Classical Heisenberg spins on the rectangular lattice, with J₁, J₂, J₃ and J₅

The infinite rectangular lattice consists of the integer points (x, y), with metric R² = x² + 2y². Each site has a classical unit vector S in three dimensions, and H = Σ J Sᵢ·Sⱼ, counting each pair once, with couplings labelled by symmetry class.

class | R² | example | pairs per site
1 | 1 | (0,0) to (1,0) | 1
2 | 2 | (0,0) to (0,1) | 1
3 | 3 | (0,0) to (1,1) | 2
5 | 6 | (0,0) to (2,1) | 2

Bound the ground-state energy per site, E₀, for (J₁, J₂, J₃, J₅) = (−12, −7, 1, 2), (−5, 1, −1, −1), (−12, −4, 4, 1) and (8, −2, −2, −1).

Decimal bounds are rounded outwards (lower ones down, upper ones up). The field that saturates the spins is rounded up, and gaps come from the printed bounds.

The Luttinger–Tisza method relaxes |S| = 1 on every site to ⟨|S|²⟩ = 1 on average. The energy is then a quadratic form in Fourier modes, so E₀ ≥ min λ(k), where λ is Λ = ½ Σ J e^(ik·r), summed over the separations r. Here k·r = ux + vy.
Λ = J₁ cos u + J₂ cos v + 2J₃ cos u cos v + 2J₅ cos 2u cos v

Symmetric points of the zone give:
k₁ = (0°, 0°): J₁ + J₂ + 2J₃ + 2J₅
k₂ = (180°, 0°): J₂ + 2J₅ − J₁ − 2J₃
k₃ = (0°, 180°): J₁ − J₂ − 2J₃ − 2J₅
k₄ = (180°, 180°): 2J₃ − J₁ − J₂ − 2J₅

For (−12, −7, 1, 2), in terms of each class's mean C = ⟨Sᵢ·Sⱼ⟩, the energy per site is E = −12C₁ − 7C₂ + 2C₃ + 4C₅ ≥ −25. A squared sum of the spins a, b, c, … of a cluster is never negative, and averaging it over the cluster's symmetry images constrains these means. Brackets give the classes of its pairs. Elaborate squares can do better than simple ones, but are listed only where they match the best bound from λ.
On the triangle a (0,0), b (1,0), c (2,1) [ab in class 1; bc in 3; ac in 5], ⟨|2b − a − c|²⟩ = 6 − 4C₁ − 4C₃ + 2C₅, so L₁ = 3 − 2C₁ − 2C₃ + C₅ ≥ 0.
On the rectangle a (0,0), b (1,0), c (0,1), d (1,1) [ab, cd in 1; ac, bd in 2; ad, bc in 3], ⟨|a − b − c + d|²⟩ = 4 − 4C₁ − 4C₂ + 4C₃, so L₂ = 1 − C₁ − C₂ + C₃ ≥ 0.
On the sites of L₁, L₃ = ⟨|a − b + c|²⟩ = 3 − 2C₁ − 2C₃ + 2C₅ ≥ 0. So E + 29/2 = L₁ + 7L₂ + (3/2)L₃ ≥ 0.
In floating point, λ = −13, 7, −11, 17 at the symmetric points. A numerical search suggests the line k = (q, 0). Along it, with t = cos q, λ = 8t² − 10t − 11, which is least at t = 5/8, where it is −113/8. The least found is −113/8, at k = (51.3°, 0°). A grid of N steps along each reciprocal period misses at most B(2π/N)²/8, where B sums bounds on Λ's second derivatives in those phases. With B = 43, the grids N = 8, 64, 8192 (refined only where needed, in interval arithmetic) have the least λ = −14.0711, −14.1243, −14.1250, and so prove E₀ ≥ −17.4, −14.177, −14.1251.
Coplanar spins at azimuth k·r on the site at r, with k = (51.3°, 0°), all at polar angle 90° (as whenever none is given), have C = (0.62524, 1, 0.62524, −0.21814) and E ≤ −14.1249. So −14.1251 ≤ E₀ ≤ −14.1249. Relative to the size of the upper bound, the gaps were 77% (bonds), 2.7% (squares) and 0.0014% (Luttinger–Tisza, all from the grid and rounding). The lower bound used only ⟨|S|²⟩ = 1, so it holds for every mode. The uniform mode has eigenvalue −13, so at magnetization M, E ≥ −14.1251 + 1.1251M², and a field h ≥ 2.26, which adds −hM, saturates the spins.

For (−5, 1, −1, −1), E = −5C₁ + C₂ − 2C₃ − 2C₅ ≥ −10.
On (0,0), (1,0), (0,1) [ab in 1; ac in 2; bc in 3], ⟨|a − 2b + c|²⟩ = 6 − 4C₁ + 2C₂ − 4C₃, so L₄ = 3 − 2C₁ + C₂ − 2C₃ ≥ 0. So E + 8 = L₄ + 3(1 − C₁) + 2(1 − C₅) ≥ 0.
Here λ = −8, 6, −2, 4 at the symmetric points. The least found is −8, at k₁.
Collinear spins with k = (0°, 0°) have C = (1, 1, 1, 1) and E = −8. So E₀ = −8. The gaps were 25% (bonds) and 0 (squares).

For (−12, −4, 4, 1), E = −12C₁ − 4C₂ + 8C₃ + 2C₅ ≥ −26. Better, E + 18 = 4L₂ + 8(1 − C₁) + 4(1 + C₃) + 2(1 + C₅) ≥ 0.
Here λ = −6, 2, −18, 22 at the symmetric points. The least found is −18, at k₃.
Collinear spins with k = (0°, 180°) have C = (1, −1, −1, −1) and E = −18. So E₀ = −18. The gaps were 44% (bonds) and 0 (squares).

For (8, −2, −2, −1), E = 8C₁ − 2C₂ − 4C₃ − 2C₅ ≥ −16.
On the parallelogram a (−1,0), b (0,0), c (0,1), d (1,1) [ab, cd in 1; bc in 2; ac, bd in 3; ad in 5], ⟨|c + d − a − b|²⟩ = 4 + 4C₁ − 2C₂ − 4C₃ − 2C₅, so L₅ = 2 + 2C₁ − C₂ − 2C₃ − C₅ ≥ 0. So E + 8 = 2L₅ + 4(1 + C₁) ≥ 0.
Here λ = 0, −8, 16, −8 at the symmetric points. The least found is −8, at k₂ and k₄.
Collinear spins with k = (180°, 180°) have C = (−1, −1, 1, −1) and E = −8. So E₀ = −8. The gaps were 100% (bonds) and 0 (squares).